Which of P, Q, G, T1 and T2 are needed: 6 electrons in 6 orbitals of the molecule CB(N)O

The molecule CH₆BNO (SMILES CB(N)O). Bond lengths in Å: N–H8 1.01; N–H9 1.00. We keep 6 electrons in 6 atom-centred combinations of RHF/6-31G* orbitals, and freeze the other 26. They are 1 = sp(N→H9), 2 = s(H9), 3 = sp(N→H8), 4 = s(H8), 5 = p(N), 6 = p(B).

H = Σ h_pq E_pq + ½ Σ (pq|rs)(E_pq E_rs − δ_qr E_ps), where E_pq = a_p†a_q + b_p†b_q, and a and b annihilate up and down electrons. Our bounds are for this finite model, defined by these rounded integrals, with h_pq = h_qp, (pq|rs) = (qp|rs) = (rs|pq) and all others zero. Repulsion integrals under 2 were replaced by their mean field. All energies are in millihartree.
h11 = −3584, h22 = −2353, h33 = −3576, h44 = −2359, h55 = −3161, h66 = −1420, h12 = −423, h13 = −171, h14 = −96, h23 = −94, h24 = −43, h34 = −420, h56 = −118
(11|11) = 946, (11|22) = 533, (11|33) = 750, (11|44) = 402, (11|55) = 688, (11|66) = 298, (22|22) = 802, (22|33) = 403, (22|44) = 275, (22|55) = 403, (22|66) = 221, (33|33) = 946, (33|44) = 531, (33|55) = 689, (33|66) = 298, (44|44) = 800, (44|55) = 402, (44|66) = 221, (55|55) = 676, (55|66) = 313, (66|66) = 490
(12|12) = 17, (13|13) = 72, (14|14) = 7, (15|15) = 69, (23|23) = 7, (25|25) = 6, (34|34) = 17, (35|35) = 68, (45|45) = 6, (56|56) = 6
(11|13) = 29, (11|14) = 29, (11|23) = 9, (11|24) = −6, (11|34) = −29, (11|56) = −15, (22|12) = 32, (22|13) = 19, (22|14) = 16, (22|23) = −20, (22|24) = −9, (22|34) = −7, (33|12) = −29, (33|13) = 30, (33|14) = 9, (33|23) = 28, (33|24) = −6, (33|34) = −2, (33|56) = −16, (44|12) = −6, (44|13) = 21, (44|14) = −19, (44|23) = 16, (44|24) = −8, (44|34) = 31, (55|12) = −13, (55|13) = 9, (55|14) = 16, (55|23) = 16, (55|24) = −4, (55|34) = −14, (55|56) = −7, (66|12) = −3, (66|13) = −22, (66|14) = 5, (66|23) = 5, (66|34) = −3, (66|56) = −5
(12|13) = 5, (12|23) = −4, (12|34) = 2, (12|56) = 2, (13|14) = −7, (13|23) = −7, (13|34) = 6, (13|56) = −5, (14|34) = −4, (15|16) = −6, (15|25) = 4, (15|26) = 2, (15|35) = 30, (15|36) = −5, (15|45) = 5, (16|35) = −5, (25|35) = 5, (34|56) = 2, (35|36) = −6, (35|45) = 4

We want the energy E of the lowest singlet to within 0.3. In which order should the standard conditions be added, and which make others redundant? The variational 2-RDM (two-electron reduced density matrix) lower bound, or bootstrap, is a semidefinite program. Its unknowns are the one- and two-body moments (expectation values), and it minimizes ⟨H⟩ under conditions that the true state meets. The moments that it finds, the minimizer, need not be those of any state. They can be taken real, and averaged over spin rotations and the changes of orbitals' signs that leave H unchanged. They obey the sum rules ⟨N⟩ = 6, ⟨E_pq N⟩ = 6⟨E_pq⟩ and ⟨S²⟩ = 0, with ⟨b_p†a_q S₊⟩ = 0 since S₊ = Σ a_p†b_p annihilates a singlet. The usual conditions are ⟨O†O⟩ ≥ 0 for every O that removes two electrons (the P condition), adds two (Q) or moves one (G), and each splits into a singlet and a triplet block by the spin of O. We start with Q alone. We leave aside doublet T2, which is by far the largest block. At each step we try several further conditions, and keep the cheapest that meets the target, or else the cheapest that gains at least two thirds as much as the best.

For orbital 1, say, α1 = a1†a1, β1 = b1†b1, α1′ = 1 − α1, n1 = E11, m1 = 2 − n1, q1 = n1 − 1, S1 is its spin, and s1 projects on single occupation. A configuration lists the number of electrons in each orbital. The upper bound comes from a trial state, here the lowest singlet eigenvector, at −12154.321. Its main configurations, with their weights rounded down, are 111120 23.3%, 201120 13.7%, 112020 13.2%, 111111 7.0%, 202020 6.6%, 201111 5.3%. Numbers are computed in floating point unless they are called proved. Proved bounds are rounded outwards. Unproved energies and gains can be off by 1 in their last digit, as we round them so that they add up. Working uses the printed numbers, an expectation value given without working uses the unrounded moments, and a 0 may be a small number rounded.

Step 1. Q alone gives −13317.288, which leaves a gap of 1162.967. We show a few of the moments, rounded, in units of 10⁻³. We mostly pick ones that differ a lot from the trial state's, or that a test below depends on.
moment | meaning | trial state | minimizer
s2 | s(H9) singly occupied | 552 | 2231
q2q4 | excess electrons in s(H9) times excess electrons in s(H8) | 22 | 4159
S2·S4 | spin correlation of s(H9) and s(H8) | 8 | −1140
E21 | an electron from sp(N→H9) to s(H9) | 955 | 1262
E43 | an electron from sp(N→H8) to s(H8) | 958 | 1278
E21n2 | an electron from sp(N→H9) to s(H9), times electrons in s(H9) | 347 | 1263
E12E43 | electrons from s(H9) to sp(N→H9) and from sp(N→H8) to s(H8) | 958 | 3491
Against the trial state, the minimizer changes the terms of H that move no electrons by −941.77. Among the others, it saves most on moving an electron from sp(N→H8) to s(H8) (−214.03), then an electron from sp(N→H9) to s(H9) (−202.91).

To find the numbered tests, we scan thousands of simple inequalities at the minimizer, and pick a few that it breaks, favouring short ones with a large estimated gain.

(1) This tests the amplitude for moving two electrons from s(H9) and sp(N→H8) to sp(N→H9) and s(H8) with the G operators u = b3†a1 and v = b4†a2.
⟨u†u⟩ = ⟨α1β3′⟩ = ⟨α1 − α1β3⟩ = 616 − 342 = 274
⟨v†v⟩ = ⟨α2β4′⟩ = ⟨α2 − α2β4⟩ = −116 − 1060 = −1176, which is already impossible
⟨u†v⟩ = ⟨−a1†b4†b3a2⟩ = −1047
For O = u + v, ⟨O†O⟩ = 274 + (−1176) + 2(−1047) = −2996, which is impossible. The trial state gives 11.6.

(2) This tests the amplitude for moving an electron from sp(N→H9) to s(H9) with the P operators u = a1b2 and v = a2b2.
⟨u†u⟩ = ⟨α1β2⟩ = −499, which is already impossible
⟨v†v⟩ = ⟨α2β2⟩ = −1232, which is already impossible
⟨u†v⟩ = ⟨a2†a1β2⟩ = 631
For O = u − v, ⟨O†O⟩ = −499 + (−1232) − 2(631) = −2993, which is impossible. The trial state gives 40.

Erdahl's T1 condition is ⟨O†O + OO†⟩ ≥ 0 for any sum O of products of three annihilators. The three-body terms cancel. T2 is like T1, but for products of a creator followed by two annihilators. Doublet or quartet limits O to that spin.
A condition's cost is its number of Lagrange multipliers: one for an equation or inequality, and r(r + 1)/2 for each spin block with r rows, which makes 2034 for P, Q and G. Its least eigenvalue is that of its matrix at the current minimizer, in the moments' units, with a row for each distinct product of operators. Its gain is the rise in the bound when we add it and solve again.
condition | cost | least eigenvalue | gain
singlet P | 231 | −1960 | 1013.780
triplet P | 120 | −500 | 294.452
singlet G | 666 | −5920 | 1149.060
triplet G | 666 | −2960 | 1049.342
doublet T1 | 2485 | −1980 | 1136.679
quartet T1 | 210 | −500 | 304.794
quartet T2 | 4095 | −2960 | 1136.691
We keep singlet P, and the gap falls to 149.187.

Step 2.
moment | meaning | trial state | minimizer
q1n6 | excess electrons in sp(N→H9) times electrons in p(B) | 80 | 548
q2n6 | excess electrons in s(H9) times electrons in p(B) | −80 | −598
q3n6 | excess electrons in sp(N→H8) times electrons in p(B) | 76 | 591
S2·S4 | spin correlation of s(H9) and s(H8) | 8 | 122
E65 | an electron from p(N) to p(B) | 667 | 694

(3) This tests the amplitude for moving an electron from sp(N→H8) to s(H8) with the T2 operators u = a6†a1a3 and v = a6†a1a4, writing (u,v) for ⟨u†v + vu†⟩.
(u,u) = ⟨α1α3α6′ + α1′α3′α6⟩ = ⟨α6 + α1α3 − α1α6 − α3α6⟩ = 186 + 232 − 249 − 263 = −94, which is already impossible
(v,v) = ⟨α1α4α6′ + α1′α4′α6⟩ = ⟨α6 + α1α4 − α1α6 − α4α6⟩ = 186 + 270 − 249 − (−59) = 266
(u,v) = ⟨a4†a3α1 − a4†a3α6⟩ = 350 − 46 = 304
For O = 2u − v, (O,O) = 4(−94) + 266 − 4(304) = −1326, which is impossible. The trial state gives 651.

(4) This tests a diagonal element of P on s(H9) and p(B), with u = a2a6.
⟨u†u⟩ = ⟨α2α6⟩ = −80, which is impossible. The trial state gives 48.

condition | cost | least eigenvalue | gain
triplet P | 120 | −141 | 33.719
singlet G | 666 | −576 | 140.882
triplet G | 666 | −87 | 35.941
doublet T1 | 2485 | −232 | 123.498
quartet T1 | 210 | −181 | 70.943
quartet T2 | 4095 | −266 | 123.987
We keep singlet G, and the gap falls to 8.305.

Step 3. The unit is now 10⁻⁴.
moment | meaning | trial state | minimizer
S1·S2 | spin correlation of sp(N→H9) and s(H9) | −4135 | −4243
S1·S3 | spin correlation of sp(N→H9) and sp(N→H8) | 85 | 328
S2·S4 | spin correlation of s(H9) and s(H8) | 85 | 330
E65 | an electron from p(N) to p(B) | 6668 | 6760
E42E13 | electrons from s(H9) to s(H8) and from sp(N→H8) to sp(N→H9) | −4657 | −4188

(5) This tests the amplitude for moving two electrons from s(H9) and sp(N→H8) to sp(N→H9) and s(H8) with the T2 operators u = b1†a1a2, v = b3†a1a4 and w = b4†a2a4.
(u,u) = ⟨α1β1′α2 + α1′β1α2′⟩ = ⟨β1 − α1β1 + α1α2 − β1α2⟩ = 6136 − 3322 + (−2) − 2827 = −15, which is already impossible
(v,v) = ⟨α1β3′α4 + α1′β3α4′⟩ = ⟨β3 − α1β3 + α1α4 − β3α4⟩ = 6066 − 3561 + 2356 − 2848 = 2013
(w,w) = ⟨α2α4β4′ + α2′α4′β4⟩ = ⟨β4 + α2α4 − α2β4 − α4β4⟩ = 3933 + 1579 − 1359 − 1094 = 3059
(u,v) = ⟨−a4†b1†b3a2⟩ = −218
(u,w) = ⟨a1†b4†b1a4⟩ = 213
(v,w) = ⟨−a1†b4†b3a2⟩ = −2530
For O = 6u + 5v + 4w, (O,O) = 36(−15) + 25(2013) + 16(3059) + 60(−218) + 48(213) + 40(−2530) = −5327, which is impossible. The trial state gives 1856.

(6) This tests the amplitude for moving two electrons from s(H9) and sp(N→H8) to sp(N→H9) and s(H8) with the T1 operators u = a1a2b3, v = a1b1a4 and w = a1b2a3.
(u,u) = ⟨α1α2β3 + α1′α2′β3′⟩ = ⟨1 − α1 − α2 − β3 + α1α2 + α1β3 + α2β3⟩ = −6, which is already impossible
(v,v) = ⟨α1β1α4 + α1′β1′α4′⟩ = ⟨1 − α1 − β1 − α4 + α1β1 + α1α4 + β1α4⟩ = 2043
(w,w) = ⟨α1β2α3 + α1′β2′α3′⟩ = ⟨1 − α1 − β2 − α3 + α1β2 + α1α3 + β2α3⟩ = 3042
(u,v) = ⟨−a4†b1†b3a2⟩ = −218
(u,w) = ⟨−a2†b3†b2a3⟩ = −214
(v,w) = ⟨a4†b1†b2a3⟩ = 2530
For O = 6u + 5v − 4w, (O,O) = 36(−6) + 25(2043) + 16(3042) + 60(−218) − 48(−214) − 40(2530) = −4477, which is impossible. The trial state gives 2062.

condition | cost | least eigenvalue | gain
triplet P | 120 | −7.8 | 0.159
triplet G | 666 | −185 | 5.574
doublet T1 | 2485 | −90 | 7.240
quartet T1 | 210 | −8.6 | 0.418
quartet T2 | 4095 | −152 | 7.539
The last addition has cut the gain of triplet P from 33.719 to 0.159. We keep triplet G, and the gap falls to 2.731.

Step 4.
moment | meaning | trial state | minimizer
m5n6 | holes in p(N) times electrons in p(B) | 2814 | 2855
S1·S3 | spin correlation of sp(N→H9) and sp(N→H8) | 85 | 118
S2·S4 | spin correlation of s(H9) and s(H8) | 85 | 120
S5·S6 | spin correlation of p(N) and p(B) | −1880 | −1926
E65 | an electron from p(N) to p(B) | 6668 | 6688
Against the trial state, the minimizer changes the terms of H that move no electrons by −1.95. Among the others, it saves most on moving an electron from p(N) to p(B) (−0.61), then a pair from p(N) to sp(N→H9) (−0.31), then an electron from sp(N→H9) to sp(N→H8) (−0.30).

(7) This tests the amplitude for moving two electrons from sp(N→H9) and s(H8) to p(N) and p(B) with the T1 operators u = a1a3a4, v = a3a5a6 and w = a2a5a6.
(u,u) = ⟨α1α3α4 + α1′α3′α4′⟩ = ⟨1 − α1 − α3 − α4 + α1α3 + α1α4 + α3α4⟩ = 10000 − 6136 − 6066 − 3936 + 3698 + 2438 + 2 = 0
(v,v) = ⟨α3α5α6 + α3′α5′α6′⟩ = ⟨α5′ − α3α5′ + α3α6 − α5′α6⟩ = 1359 − 855 + 853 − 1356 = 1
(w,w) = ⟨α2α5α6 + α2′α5′α6′⟩ = ⟨α5′ − α2α5′ + α2α6 − α5′α6⟩ = 1359 − 495 + 492 − 1356 = 0
(u,v) = ⟨−a5†a6†a4a1⟩ = 6
(u,w) = 0
(v,w) = ⟨−a3†a2α5′ + a3†a2α6⟩ = −6 + 4 = −2
For O = 2u − 2v − w, (O,O) = 4(0) + 4(1) + 0 − 8(6) − 4(0) + 4(−2) = −52, which is impossible. The trial state gives 11.8.

(8) X = α6 + β6 − β5′ takes integer values, so X(X − 1) ≥ 0.
⟨½X(X − 1)⟩ = ⟨β5′ − β5′α6 − β5′β6 + α6β6⟩ = 1358.5 − 71.8 − 1355.6 + 67 = −1.9, which is impossible. The trial state gives 3.5.

condition | cost | least eigenvalue | gain
triplet P | 120 | −2.6 | 0.056
doublet T1 | 2485 | −21 | 2.257
quartet T1 | 210 | −6.7 | 0.348
quartet T2 | 4095 | −23 | 2.152
We keep doublet T1, and the gap falls to 0.474.

Step 5.
moment | meaning | trial state | minimizer
S1·S6 | spin correlation of sp(N→H9) and p(B) | −57 | −65
S2·S5 | spin correlation of s(H9) and p(N) | −57 | −65
S3·S6 | spin correlation of sp(N→H8) and p(B) | −60 | −68
E31 | an electron from sp(N→H9) to sp(N→H8) | −1 | 0
E65 | an electron from p(N) to p(B) | 6668 | 6671

condition | cost | least eigenvalue | gain
triplet P | 120 | 0.28 | 0.000
quartet T1 | 210 | −0.26 | 0.001
quartet T2 | 4095 | −1.4 | 0.080
We keep quartet T2, and the gap falls to 0.394.

We stop here, at our limit of five steps.

The bound falls short of the target.

T2′ extends T2 by letting each of its two squares add its own single annihilators, on any of the same orbitals, to O.
We are left with singlet Q, triplet Q, singlet P, singlet G, triplet G, doublet T1 and quartet T2, which cost 8494 and leave 0.394. For comparison, P, Q and G leave 2.675, and all nine blocks leave 0.392. Adding all of T2′ to those, at a cost of 30201, would leave 0.046.

For the conditions that we kept, the Lagrange multipliers write H as a constant plus terms with nonnegative expectation values (a sum-of-squares certificate, too long to print). Rounding them and the trial state, checking in exact arithmetic and rounding the result outwards proves −12154.715 ≤ E ≤ −12154.320.
Evaluating the certificate in the trial state shows where the remaining gap is, rounded so as to add up: 0.017 in singlet Q, 0.011 in singlet P, 0.198 in singlet G, 0.011 in triplet G, 0.071 in doublet T1 and 0.086 in quartet T2. The other condition has under 0.001.